A particle in a polyomino of 14 squares with one partition

A B · · ·
C D · · ·
E F G H I
J K L M N

A to N are unit squares. A wall of zero thickness stands between E and F. Bound the lowest eigenvalue λ of the continuum −∇² in the lettered region, with ψ = 0 on its walls. How is the kinetic energy shared between the directions?

Bounds, including the ranges in percent, are rounded outwards (lower ones down, upper ones up). Gaps and those ranges come from the printed bounds.

Enlarging the region lowers λ, so the enclosing 5×4 box gives λ ≥ π²(1/25 + 1/16) ≥ 1.011. Rounding it into a disc of the same area 14 also lowers it (Faber–Krahn), so λ ≥ 2.4048²π/14 ≥ 1.297. Along a wall-to-wall chord of length ℓ, the kinetic energy is at least π²/ℓ² per unit probability. Summed over the axis-parallel chords through a point, 1/ℓ² is 1/25 + 1/16 = 41/400 in J and K; 1/16 + 1/16 = 1/8 in F; 1/25 + 1/4 = 29/100 in L, M and N; 1/16 + 1/4 = 5/16 in A, B, C, D, G, H and I; 1/16 + 1 = 17/16 in E. So λ ≥ 41π²/400 ≥ 1.011.

The inscribed 4×2 rectangle FGHIKLMN gives λ ≤ 5π²/16 ≤ 3.085. A better trial state mixes the normalized ground states of three rectangles, each extended by zero: u₁ on FGHIKLMN (4×2, level 3.085), u₂ on JKLMN (5×1, level 10.27) and u₃ on BDFK (1×4, level 10.49). Where they overlap, (∫uᵢuⱼ, ∫∇uᵢ·∇uⱼ) is (0.558, 1.60) for u₁u₂; (0.144, 0.178) for u₁u₃; (0.109, 0.111) for u₂u₃. These are rounded to the safe side, and ψ = 50u₁ + u₂ + 2u₃ has ∫ψ² ≥ 2590.036 and ∫|∇ψ|² ≤ 7960.774, so λ ≤ 3.074.

Hersch's method gives each shared edge its own number p, and adds p∫ψ² over that edge to the energy on one side and −p∫ψ² on the other, which changes nothing in total. Each square then separates into intervals with these Robin coefficients at their ends (∞ at walls), and λ is at least the lowest square's level. The table gives each interval's two coefficients and its ground state, with rounded constants and coordinates measured within the square, and adds up the exact levels, each rounded down.

square | x ends: ground state | y ends: ground state | level ≥
A | (∞, 0.15): sin(1.66x) | (−0.95, ∞): sin(0.385(1−y)) | 2.758 + 0.148 = 2.906
B | (−0.15, ∞): sin(1.47(1−x)) | (−0.74, ∞): sin(0.861(1−y)) | 2.158 + 0.740 = 2.898
C | (∞, −0.81): sin(0.741x) | (2.31, 0.95): sin(1.54y + 0.59) | 0.548 + 2.362 = 2.910
D | (0.81, ∞): sin(1.96(1−x)) | (−0.94, 0.74): cosh(0.978(1−y) + 0.99) | 3.850 − 0.956 = 2.894
E | (∞, ∞): sin(πx) | (−2.26, −2.31): cosh(2.64y − 1.3) | 9.869 − 6.959 = 2.910
F | (∞, −0.05): sin(1.54x) | (−0.14, 0.94): cos(0.724y + 0.19) | 2.366 + 0.523 = 2.889
G | (0.05, 0.16): cos(0.451x − 0.11) | (0.12, ∞): sin(1.64(1−y)) | 0.203 + 2.701 = 2.904
H | (−0.16, 0.85): cos(0.669x + 0.23) | (−0.01, ∞): sin(1.56(1−y)) | 0.447 + 2.447 = 2.894
I | (−0.85, ∞): sin(0.661(1−x)) | (0, ∞): cos(πy/2) | 0.436 + 2.467 = 2.903
J | (∞, −1.74): sinh(1.61x) | (∞, 2.26): sin(2.34y) | −2.577 + 5.470 = 2.893
K | (1.74, −0.55): sin(0.408x + 0.23) | (∞, 0.14): sin(1.66y) | 0.166 + 2.739 = 2.905
L | (0.55, 0.19): cos(0.819x − 0.59) | (∞, −0.12): sin(1.49y) | 0.671 + 2.221 = 2.892
M | (−0.19, 0.85): cos(0.638x + 0.29) | (∞, 0.01): sin(1.58y) | 0.406 + 2.487 = 2.893
N | (−0.85, ∞): sin(0.661(1−x)) | (∞, 0): sin(πy/2) | 0.436 + 2.467 = 2.903

Hence λ ≥ 2.889, set by F. Subdividing tightens this. Each row below uses the optimal p on its grid for the lower bound, and Rayleigh–Ritz with piecewise biquadratic functions for the upper one. Graded parts grow as 1:3:5:… from both ends.

parts per side | numbers p | functions | lower | upper | gap/upper | time
1 | 18 | 36 | 2.897 | 3.042 | 4.8% | 8 ms
2 equal | 92 | 184 | 2.956 | 3.015 | 2.0% | 20 ms
4 equal | 408 | 816 | 2.982 | 3.009 | 0.90% | 50 ms
8 equal | 1712 | 3424 | 2.994 | 3.007 | 0.43% | 0.2 s
8 graded | 1712 | 3424 | 2.9996 | 3.0053 | 0.19% | 0.2 s
16 graded | 7008 | 14016 | 3.0031 | 3.0049 | 0.060% | 1.0 s

The certificate's 2.889 closes 93% of the gap between Faber–Krahn's 1.297 and the upper bound 3.0049.

Let T be the ground state's kinetic energy along the x axis. Multiplying that term by t is the same as dividing lengths along the axis by √t, and the new level is at most 3.0049 + (t − 1)T.

t | lower | upper | hence
0.25 | 1.950 | 1.967 | T ≤ 1.41
0.64 | 2.7592 | 2.7637 | T ≤ 0.683
0.81 | 2.8813 | 2.8846 | T ≤ 0.651
1.21 | 3.1289 | 3.1316 | T ≥ 0.590
1.44 | 3.2637 | 3.2666 | T ≥ 0.588
4 | 4.6793 | 4.6847 | T ≥ 0.558

With 3.0031 ≤ λ ≤ 3.0049, T is 19% to 22% of λ along x (the best trial state has 20.5%).